Stability against breakup of charges (+2, −1, −1, −1) of masses (2, 1.5, 1, 1)

Four point charges move in continuous three-dimensional space, with H = Σ pᵢ²/2mᵢ + Σᵢ<ⱼ qᵢqⱼ/rᵢⱼ and ħ = 1. Particles 1 to 4 have charges +2, −1, −1, −1 and masses 2, 1.5, 1, 1. E is the bottom of the spectrum, at zero total momentum, with identical particles symmetric in space. Labels such as 12 name groups of particles. Is there a bound state, and by how much?

All bounds are rounded outwards (lower ones down, upper ones up), with T and the required −V rounded up. Percentages come from the printed numbers and, except the first trial function's, are rounded down.

By the HVZ theorem the continuum starts at the lowest breakup into two fragments. A trial energy proves binding only against lower bounds on those. A fragment with no attraction counts as 0, and a pair with attraction −g/r and ν = 1/mᵢ + 1/mⱼ has −g²/(2ν). Triples are bounded below by a verified local energy (Barta) or by their pairs. Upper bounds come from Gaussians or from their own breakups. Rounded outwards:
12: g = 2, ν = 7/6, energy [−1.71429, −1.71428]
13, 14: g = 2, ν = 1.5, energy [−1.33334, −1.33333]
123, 124: [−2.24426, −2.23938], at least 30% below its pair 12
134: [−1.93755, −1.93433], at least 45% below its pair 13

The breakups, up to symmetry, are:
fragments | their charges | energy
123 + 4 | 0, −1 | [−2.24426, −2.23938]
134 + 2 | 0, −1 | [−1.93755, −1.93433]
12 + 34 | +1, −2 | [−1.71429, −1.71428]
13 + 24 | +1, −2 | [−1.33334, −1.33333]
234 + 1 | −3, +2 | 0
The lowest is 123 + 4.

A first trial function is exp(−Σ aᵢⱼrᵢⱼ²), with a₁₂ = 0.79, a₁₃ = a₁₄ = 0.075 and the rest zero. Its kinetic energy is (3/2)Σaν ≈ (3/2)(0.79 × 7/6 + 2 × 0.075 × 1.5) ≈ 1.720. Each ⟨1/r⟩ is √(8/(πΩ)), where Ω is the pair's resistance in a network of conductances aᵢⱼ: Ω₁₂ = 1.266, Ω₁₃ = Ω₁₄ = 13.33, Ω₂₃ = Ω₂₄ = 14.60, Ω₃₄ = 26.67. The potential energy is −2 × 1.418 − 4 × 0.4371 + 2 × 0.4176 + 0.3090 ≈ −3.440. The total, about −1.720, is 23% short of −2.24426.

Sums of such Gaussians, symmetrized and with every aᵢⱼ locally optimized as a random search adds terms, under a growing cap on their widths, give in ball arithmetic the upper bounds U. Margins are relative, and rounded down.
Gaussians | U | margin below −2.24426 | below −2.23938 (no proof) | seconds
1 | −1.826 | −18.7% | −18.5% | 0.02
3 | −2.157 | −3.89% | −3.68% | 0.07
8 | −2.246 | 0.0775% | 0.295% | 0.2
20 | −2.27221 | 1.24% | 1.46% | 0.9
60 | −2.27888 | 1.54% | 1.76% | 2.4
200 | −2.27942 | 1.56% | 1.78% | 12

U first passes −2.24426 with eight Gaussians. The system is bound, by at least 0.0351. A separate splitting of H into triples gives E ≥ −2.3765, so the binding energy is at most 0.138.

In the last trial state (⟨1/r⟩ is rounded so as to raise the energy, and ⟨r⟩ is uncertified):
pairs | qᵢqⱼ | ⟨1/r⟩ | ⟨r⟩ | ⟨r⟩ of the pair alone
12 | −2 | 1.5118 | 1.05 | 0.875
13, 14 | −2 | 0.74980 | 2.55 | 1.13
23, 24 | +1 | 0.55275 | 2.81 | –
34 | +1 | 0.35870 | 3.98 | –
Its potential energy is thus V ≤ −4.5586, and its kinetic energy is found to be T ≤ 1.7024/m₁ + 1.1746/m₂ + 0.32259/m₃ + 0.32259/m₄. For other masses the same state, best dilated, gives E ≤ −V²/(4T). That proves binding if it's below each breakup whose fragments don't have opposite charges, since a 1/r tail binds any that do. For a fragment of three or more, lighter particles keep the lower bound, and ones f times as heavy at worst multiply it by f. For example:
change | T | E ≤ | those breakups ≥ | verdict
m₁ × 0.97 | 2.3058 | −2.2531 | −2.2443 (123 + 4) | bound
m₁ × 1.03 | 2.2547 | −2.3041 | −2.3116 (123 + 4) | undecided
m₂ × 0.97 | 2.3037 | −2.2551 | −2.2443 (123 + 4) | bound
m₂ × 1.03 | 2.2567 | −2.3021 | −2.3116 (123 + 4) | undecided
m₃ × 0.97 | 2.2895 | −2.2691 | −2.2443 (123 + 4) | bound
m₃ × 1.03 | 2.2701 | −2.2885 | −2.3116 (123 + 4) | undecided
m₃ and m₄ × 0.97 | 2.2995 | −2.2592 | −2.2443 (123 + 4) | bound
m₃ and m₄ × 1.03 | 2.2607 | −2.2980 | −2.3116 (123 + 4) | undecided
At the original masses it's enough that −V ≥ 4.5237 > √(4 × 2.2795 × 2.24426). The repulsions add up to at most 1.465 and can only raise thresholds, so they could all be 2.3% stronger.

Suppose that only one level of the trial state's symmetry lay below ρ = −2.24426, which isn't proved. With the state's variance of 0.124 and ρ − U ≥ 0.0351, Temple's inequality would give E ≥ −2.279427 − 0.124/0.0351 ≥ −5.82, no better than −2.3765. A further calculation, which weights the residual by the inverse kinetic energy (Lehmann and Goerisch), would give −2.28127. Without the hypothesis, this shows only that some level lies between that value and ρ.